Intermediate Hamiltonians for the attractive Hellmann potential

In the continuum in three dimensions, H = −½∇² + V(r) in atomic units, with V(r) = −(1 + e^(−5r))/r. Bound the lowest level E with ℓ = 0 and with ℓ = 1, by splitting off a solvable Coulomb Hamiltonian H₀ and projecting the rest on N functions. Errors, in brackets, are relative to the binding energy.

Bounds are rounded outwards (lower ones down, upper ones up), and the Sturmians' κ and Z in the safe direction. Errors come from the printed numbers.

Write H = H₀ + W with W > 0. By Cauchy–Schwarz, W ≥ Σ|i⟩(B⁻¹)ᵢⱼ⟨j| for any N functions, where Bᵢⱼ = ⟨i|1/W|j⟩. Bazley takes H₀'s lowest eigenstates, so the levels are bounded below by those of an N×N matrix, but capped at the first level of H₀ that is left out. Ritz's upper bound uses ⟨i|W|j⟩ in place of B⁻¹. Integrals and eigenvalues are enclosed in interval arithmetic, and errors are measured from the middle of a validated node count's interval. The tables give that matrix's lowest eigenvalue, the cap, and the resulting bounds.

For ℓ = 0, −0.614413 < E < −0.614412, and the next level is between −0.1375 and −0.1374. The base potential −2/r leaves W = 1/r − e^(−5r)/r. H₀'s levels begin −2, −0.5 and −2/9, and its first two reduced radial functions are r e^(−2r) and (1 − r)r e^(−r). In the first, ⟨1/W⟩ ≈ 0.786990, whose inverse 1.27066 replaces ⟨W⟩ = 130/81 ≈ 1.60494. For N = 2, with normalized functions, B ≈ [[0.786990, −0.268479], [−0.268479, 3.00352]] and B⁻¹ ≈ [[1.31063, 0.117155], [0.117155, 0.343415]].
N | matrix's lowest | cap | lower | Ritz | lower, next level
1 | −0.7293 | −0.5 | −0.730 (19%) | −0.395 (36%) | −0.500 (264%)
2 | −0.7140 | −2/9 | −0.714 (16%) | −0.555 (9.7%) | −0.223 (62%)
3 | −0.7100 | −1/8 | −0.710 (16%) | −0.564 (8.2%) | −0.151 (9.9%)
4 | −0.7084 | −0.08 | −0.709 (15%) | −0.567 (7.7%) | −0.151 (9.9%)
6 | −0.7071 | −2/49 | −0.708 (15%) | −0.570 (7.2%) | −0.151 (9.9%)

Bound Coulomb states are not complete, but the Sturmians Sₙ, which are r e^(−κr) times Laguerre polynomials orthonormal in the weight 1/r, are. With a base −Z/r, they make H₀ + ½κ² diagonal, with entries κ(n + 1) − Z for n = 0, 1, …. Projecting W on Sₙ/r then proves E ≥ −½κ² if that diagonal plus B⁻¹ is positive, and no omitted entry is negative. Any Z ≥ 2 keeps W positive, and Z is taken about as large as the omitted entries allow. The Ritz column uses its own κ, at which −½κ² is its result. For N = 1, κ = 1.132 and Z = 2.26 give the entries −1.128 and 0.004, and B⁻¹ ≈ 1.12831 lifts the first to 0.00031. For N = 2, κ = 1.1131 and Z = 3.3 give the entries −2.1869, −1.0738 and 0.0393. Then B ≈ [[0.456267638, 0.0217277500], [0.0217277500, 0.458683082]], and the sum [[0.00975126, −0.104055], [−0.104055, 1.11128]] has determinant 8.9×10⁻⁶.
N | κ | Z | lower | Sturmian Ritz | time
1 | 1.132 | 2.26 | −0.641 (4.3%) | −0.596 (3.0%) | 30 ms
2 | 1.1131 | 3.3 | −0.6195 (0.83%) | −0.6062 (1.3%) | 80 ms
3 | 1.11 | 4.4 | −0.6161 (0.27%) | −0.6104 (0.65%) | 0.1 s
4 | 1.10906 | 5.5 | −0.61501 (0.097%) | −0.6123 (0.34%) | 0.2 s
6 | 1.108618 | 7.7 | −0.61452 (0.017%) | −0.61388 (0.087%) | 0.4 s
From below, one Sturmian beats the best result with six bound states.

For ℓ = 1, −0.12519964 < E < −0.12519963, and the next level is between −0.055625 and −0.055624. With the base −2/r, H₀'s levels begin −0.5, −2/9 and −1/8, and its first two reduced radial functions are r²e^(−r) and (1 − r/3)r²e^(−2r/3). In the first, ⟨1/W⟩ ≈ 2.50142, whose inverse 0.399773 replaces ⟨W⟩ = 2385/4802 ≈ 0.496668. For N = 2, with normalized functions, B ≈ [[2.50142, −0.883944], [−0.883944, 6.25044]] and B⁻¹ ≈ [[0.420803, 0.0595103], [0.0595103, 0.168405]].
N | matrix's lowest | cap | lower | Ritz | lower, next level
1 | −0.1002 | −2/9 | −0.223 (78%) | −0.003 (98%) | −0.223 (301%)
2 | −0.12736 | −1/8 | −0.1274 (1.8%) | −0.1231 (1.7%) | −0.1250 (125%)
3 | −0.12736 | −0.08 | −0.1274 (1.8%) | −0.1232 (1.6%) | −0.0800 (44%)
4 | −0.12735 | −1/18 | −0.1274 (1.8%) | −0.1233 (1.5%) | −0.05639 (1.4%)
6 | −0.12733 | −1/32 | −0.1274 (1.8%) | −0.1234 (1.4%) | −0.05639 (1.4%)
The cap sets the lower bound on E at N = 1.

The deeper base −4/r, tuned for N = 6, has the levels −2, −8/9 and −0.5. In its lowest state, ⟨1/W⟩ ≈ 0.417764, whose inverse 2.39370 replaces ⟨W⟩ = 19427/6561 ≈ 2.96098. For N = 2, with normalized functions, B ≈ [[0.4177638, −0.1469177], [−0.1469177, 1.041945]] and B⁻¹ ≈ [[2.51859, 0.355129], [0.355129, 1.00982]].
N | matrix's lowest | cap | lower | Ritz | lower, next level
1 | 0.3937 | −8/9 | −0.889 (610%) | 0.97 (875%) | −0.889 (1500%)
2 | −0.0872 | −0.5 | −0.500 (299%) | −0.066 (47%) | −0.500 (799%)
3 | −0.12386 | −0.32 | −0.320 (156%) | −0.1221 (2.5%) | −0.320 (475%)
4 | −0.125383 | −2/9 | −0.223 (78%) | −0.12498 (0.18%) | −0.223 (301%)
6 | −0.125391 | −1/8 | −0.12540 (0.16%) | −0.12499 (0.17%) | −0.1250 (125%)
The cap sets the lower bound on E at N = 1, 2, 3 and 4.

With Sturmians, the entries are κ(n + 2) − Z. For N = 1, κ = 0.667 and Z = 2 give the entries −0.666 and 0.001, and B⁻¹ ≈ 0.997771 lifts the first to 0.33. For N = 2, κ = 0.500435 and Z = 2 give the entries −0.99913, −0.498695 and 0.00174. Then B ≈ [[1.00086787, 0.00146241663], [0.00146241663, 1.00248903]], and the sum [[5.01×10⁻⁶, −0.00146], [−0.00146, 0.499]] has determinant 3.7×10⁻⁷.
N | κ | Z | lower | Sturmian Ritz | time
1 | 0.667 | 2 | −0.223 (78%) | −0.1251930 (0.0053%) | 40 ms
2 | 0.500435 | 2 | −0.125218 (0.015%) | −0.1251940 (0.0045%) | 0.1 s
3 | 0.500416 | 2.5 | −0.1252081 (0.0068%) | −0.1251949 (0.0038%) | 0.1 s
4 | 0.5004088 | 3 | −0.1252045 (0.0039%) | −0.1251956 (0.0032%) | 0.2 s
6 | 0.5004031 | 4 | −0.1252017 (0.0016%) | −0.1251968 (0.0023%) | 0.4 s
From below, two Sturmians beat the best result with six bound states.